Two spinless fermions in a lattice of three wells, in one dimension

Two spinless fermions (ħ = m = 1) move in the continuum between hard walls at x = ±3, in the potential v(x) = −cos(πx). They have the Gaussian repulsion w(r) = 4 exp(−r²). E is the lowest level, and E′ the second level.

Bounds, including those on one-particle levels and Onsager's cost, are rounded outwards (lower ones down, upper ones up). Tabulated gaps come from the printed numbers.

The lowest one-particle levels are:
orbital | free wavenumber | energy to first order in v | certified at least
1 | (1/6)π | 0.137 + 0 | 0.025
2 | (1/3)π | 0.548 + 0 | 0.379
3 | (1/2)π | 1.234 − 0.500 | 0.709
4 | (2/3)π | 2.193 + 0 | 2.310
5 | (5/6)π | 3.427 + 0 | 3.480
Dropping w gives E ≥ 0.025 + 0.379 = 0.404.

Onsager: w is positive definite, so the two particles with countercharges 0.5 and 0.5 at −1.75 and 1.75 have energy ≥ 0, self-terms included. In place of their repulsion, v gains 0.5w(|x + 1.75|) + 0.5w(|x − 1.75|), at a cost of ½(2 + 0.5² + 0.5²)w(0) + 0.25w(3.5) ≤ 5.001. The new levels give E ≥ 0.597 + 1.980 − 5.001 = −2.424, worse than dropping w.

A preliminary trial state gives E ≤ 0.56. Bazley's inequality w ≥ P[P(w + c)⁻¹P]⁻¹P − c holds for any projection P and shift c > 0. If P keeps the orbital products with energy under the cutoff 0.56 + c, all others stay at or above 0.56, and a finite matrix gives the bound. For the orbitals (1,2) alone, ⟨w⟩ ≈ 0.896 − 0.646 ≈ 0.250 would become 1/1.658 − 0.5 ≈ 0.103 at c = 0.5. The cutoff 1.06 keeps (1,2) and (1,3), where 1/(w + 0.5) ≈ [[1.658, 0], [0, 1.448]]. From unrounded entries and orbital energies, H becomes [[0.508, 0], [0, 0.926]], which gives 0.508. The final trial state's main configurations in the first eight orbitals have these uncertified weights.
orbitals | energy | in that matrix's lowest state | in the final trial state
(1,2) | 0.025 + 0.379 = 0.404 | 1.0000 | 0.9299
(2,3) | 0.379 + 0.709 = 1.088 | left out | 0.0632
(3,4) | 0.709 + 2.310 = 3.019 | left out | 0.0053
(1,4) | 0.025 + 2.310 = 2.335 | left out | 0.0012
(4,5) | 2.310 + 3.480 = 5.790 | left out | 0.0003
all others | – | under 0.0005 | 0.0001

Rayleigh–Ritz gives upper bounds, and gaps are relative to w's effect, 0.148.
c | cutoff | states | lower | upper | gap | time
0.5 | 1.06 | 2 | 0.50 | 0.66 | 108% | 30 ms
3 | 3.56 | 7 | 0.5495 | 0.5549 | 3.6% | 30 ms
10 | 10.56 | 23 | 0.551659 | 0.551698 | 0.026% | 30 ms
30 | 30.56 | 75 | 0.5516669 | 0.5516674 | 0.00034% | 40 ms
So 0.5516669 ≤ E ≤ 0.5516674. Even without w, the enclosures of the orbital energies would leave a gap of 2.5×10⁻⁷. The trial state has ⟨w⟩ ≈ 0.0845 and largest natural occupations 0.993, 0.993, 0.007, 0.007.

The same method encloses the other states.
state | bound without w | main orbitals and weight | lower | upper | minus E
second level | 0.734 | (1,3), 97% | 1.0378140 | 1.0378149 | [0.4861466, 0.4861480]
third level | 1.088 | (2,3), 91% | 1.3209447 | 1.3209456 | [0.7692773, 0.7692787]

Other repulsions give:
w | E | E′ − E
0.4 exp(−r²) | [0.42849, 0.42850] | [0.34583, 0.34585]
exp(−r²) | [0.45848, 0.45849] | [0.36963, 0.36965]
2 exp(−r²) | [0.49793, 0.49794] | [0.40964, 0.40966]
6 exp(−r²) | [0.58660, 0.58661] | [0.55495, 0.55497]